Three strictly correlated electrons in a row of two model atoms

On a continuous line, the density ρ is a sum of normalized peaks, with weights 1 for exp(−|x|) and 2 for exp(−3|x − 2|). Pairs at distance d repel with w = 1/d. V is the least mean repulsion of any plan, a joint distribution of the three positions with density ρ.

Bounds on the repulsion are rounded outwards (lower ones down, upper ones up), but the terms of a sum to the nearest. Gaps come from the printed numbers.

Let N(x) be the mean number to the left of x. For falling, convex w, Seidl's plan is optimal (Colombo, De Pascale and Di Marino): draw t uniformly from (0, 1), and put the electrons where N(x) = t, t + 1 and t + 2. It keeps the count in every interval as steady as whole numbers allow. Here the electrons' territories meet at x = 1.33 and 2.02.

To bound its energy, cut t into K equal slices. Since w is convex, a pair's mean repulsion in a slice is at least w at its mean distance (Jensen), and at most the chord of w there, drawn across all distances that the positions' ranges allow (w at the least, if they are unbounded). For K = 5, with the chords from unrounded positions:
t | ranges of the positions | mean positions | repulsion ≥ | ≤
0 to 0.2 | −∞ to −0.92, 1.33 to 1.60, 2.02 to 2.10 | −1.92, 1.48, 2.06 | 0.294 + 0.251 + 1.724 ≥ 2.26 | 2.67
0.2 to 0.4 | −0.92 to −0.23, 1.60 to 1.76, 2.10 to 2.20 | −0.5318, 1.6854, 2.1492 | 0.451 + 0.373 + 2.156 ≥ 2.98 | 3.19
0.4 to 0.6 | −0.23 to 0.21, 1.76 to 1.87, 2.20 to 2.35 | −0.0058, 1.8176, 2.2700 | 0.548 + 0.439 + 2.210 ≥ 3.19 | 3.41
0.6 to 0.8 | 0.21 to 0.79, 1.87 to 1.95, 2.35 to 2.60 | 0.49, 1.91, 2.46 | 0.704 + 0.508 + 1.818 ≥ 3.03 | 3.29
0.8 to 1 | 0.79 to 1.33, 1.95 to 2.02, 2.60 to ∞ | 1.084, 1.989, 3.061 | 1.105 + 0.506 + 0.933 ≥ 2.54 | 3.74

Averaging over the slices, with the last upper bound standing for V in gap/V:
K | V ≥ | V ≤ | gap/V | time
1 | 2.50 | no bound | – | <0.01 s
2 | 2.64 | 5.48 | 99.42% | <0.01 s
5 | 2.800 | 3.260 | 16% | 0.01 s
20 | 2.849 | 2.893 | 1.5% | 0.05 s
100 | 2.8557 | 2.8595 | 0.13% | 0.2 s
500 | 2.85630 | 2.85665 | 0.012% | 1 s

The dual certificate is the Kantorovich potential u, whose slope at x is the leftward force from the other electrons when one is at x. With u(−∞) = 0, uncertified and from unrounded positions:
x | ρ | N(x) | the others | u′ | u
−3.5 | 0.015 | 0.015 | 1.4, 2.0 | 0.08 | 0.39
−3 | 0.025 | 0.025 | 1.4, 2.0 | 0.09 | 0.43
−2.5 | 0.041 | 0.041 | 1.4, 2.0 | 0.11 | 0.48
−2 | 0.068 | 0.068 | 1.4, 2.0 | 0.15 | 0.55
−1.5 | 0.11 | 0.112 | 1.5, 2.1 | 0.19 | 0.63
−1 | 0.18 | 0.184 | 1.6, 2.1 | 0.25 | 0.74
−0.5 | 0.30 | 0.304 | 1.7, 2.1 | 0.35 | 0.89
0 | 0.51 | 0.502 | 1.8, 2.3 | 0.50 | 1.10
0.5 | 0.34 | 0.708 | 1.9, 2.5 | 0.76 | 1.40
1 | 0.33 | 0.866 | 2.0, 2.8 | 1.37 | 1.91
1.5 | 0.78 | 1.112 | −1.5, 2.1 | 3.03 | 2.91
2 | 3.1 | 1.932 | 1.2, 3.0 | −0.57 | 4.74
2.5 | 0.71 | 2.736 | 0.6, 1.9 | −3.34 | 2.64
3 | 0.17 | 2.925 | 1.2, 2.0 | −1.29 | 1.59
3.5 | 0.048 | 2.974 | 1.3, 2.0 | −0.65 | 1.13
4 | 0.017 | 2.988 | 1.3, 2.0 | −0.39 | 0.88

Moving the peaks, with their shapes fixed (K = 200):
centres | V ≥ | V ≤
0, 1 | 3.5642 | 3.5655
0, 1.5 | 3.1640 | 3.1653
0, 3 | 2.4575 | 2.4590
0, 4 | 2.2358 | 2.2371